Casimir bounds for a Heisenberg magnet on an infinite decorated chain of three sites per cell

Site i has spin sᵢ and spin vector Sᵢ (ħ = 1). H is the sum of h over all shifts of the site numbers by multiples of 3. Enclose the ground-state energy per cell, e₀, for
  (a) h = 2S₁·S₂ + 3S₁·S₅ + 3S₂·S₃ + 3S₂·S₆ − S₃·S₄ − S₃·S₆, with all spins 1
  (b) h = 3S₁·S₂ + S₁·S₅ + S₂·S₃ + S₂·S₆ + 3S₃·S₄ + S₃·S₆, with all spins 1/2

(a) Giving each term its own lowest eigenvalue, e₀ ≥ −24. Larger blocks can do better, and the addition of angular momenta solves some of them. Translates of a term count as the same term.

If the spins of two groups of sites add up to p ≥ q, the scalar product of their spin vectors is at least −q(p + 1). Allowing stars (a site with some of its neighbours), write h as the sum of the left sides in
  −S₃·S₄ ≥ −1
  −S₃·S₆ ≥ −1
  S₅·(S₁ + S₆ + S₉) ≥ −1·4 = −4
  2S₅·(S₁ + S₄ + S₆ + S₉) ≥ −2·1·5 = −10
The shared terms add up: 1 + 2 = 3 for S₁·S₅, S₂·S₃, S₂·S₆. So e₀ ≥ −16. Allowing fully connected groups gains nothing. Allowing bipartite blocks (two groups with every bond between them) gains nothing.

For an upper bound, take the state, repeated every three sites, with
  S₁ᶻ = S₃ᶻ = 1, S₂ᶻ = −1
A bond between separate factors of the state gives ⟨Sᵢᶻ⟩⟨Sⱼᶻ⟩. This gives ⟨h⟩ = 2·(−1) + 3·(−1) + 3·(−1) + 3·(−1) − 1 − 1 = −13.

Hence −16 ≤ e₀ ≤ −13, a gap of 23% of the trial energy's depth below the spectrum's mean (at 0). A ring of 9 sites gives −15.478 (uncertified).

(b) Term by term, e₀ ≥ −15/2.

Allowing stars, write h as the sum of the left sides in
  2S₄·(S₃ + S₅) ≥ −2·(1/2)·2 = −2
  (1/2)S₄·(S₃ + S₅ + S₈) ≥ −(1/2)·(1/2)·(5/2) = −5/8
  (1/2)S₅·(S₁ + S₄ + S₆ + S₉) ≥ −(1/2)·(1/2)·3 = −3/4
  (1/2)S₆·(S₂ + S₃ + S₅ + S₇ + S₉) ≥ −(1/2)·(1/2)·(7/2) = −7/8
Here 2 + 1/2 + 1/2 = 3 for S₃·S₄, S₁·S₂; 1/2 + 1/2 = 1 for S₁·S₅, S₂·S₃, S₂·S₆; (1/2)·2 = 1 for S₃·S₆. So e₀ ≥ −17/4 = −4.25.

Over all pairs of a group with total spin S, Σ Sᵢ·Sⱼ = [S(S+1) − Σ sᵢ(sᵢ+1)]/2. Allowing fully connected groups, write h as the sum of the left sides in
  2S₄·(S₃ + S₅) ≥ −2
  S₄·(S₃ + S₅ + S₈) ≥ −(1/2)·(5/2) = −5/4
  S₂·S₃ + S₂·S₆ + S₃·S₆ ≥ (3/4 − 3·(3/4))/2 = −3/4
Here 2 + 1 = 3 for S₃·S₄, S₁·S₂. So e₀ ≥ −4. Allowing bipartite blocks gains nothing.

For an upper bound, take the state, repeated every six sites, with
  S₇ + S₉ (spin 1) and S₆ + S₈ (spin 1) coupled to spin 0, with scalar product −2
  the singlet S₄·S₅ = −3/4
In a group of sites at its largest spin p, Sᵢ acts as sᵢ/p times the group's spin, and an inner bond gives sᵢsⱼ. Two cells give e₀ ≤ [3·(−1/2) − 1/2 + 3·(−3/4) + 3·(−1/2) − 1/2]/2 = −25/8 = −3.125.

Hence −4 ≤ e₀ ≤ −3.125, a gap of 28% of the trial energy's depth below the spectrum's mean (at 0). A ring of 12 sites gives −3.446.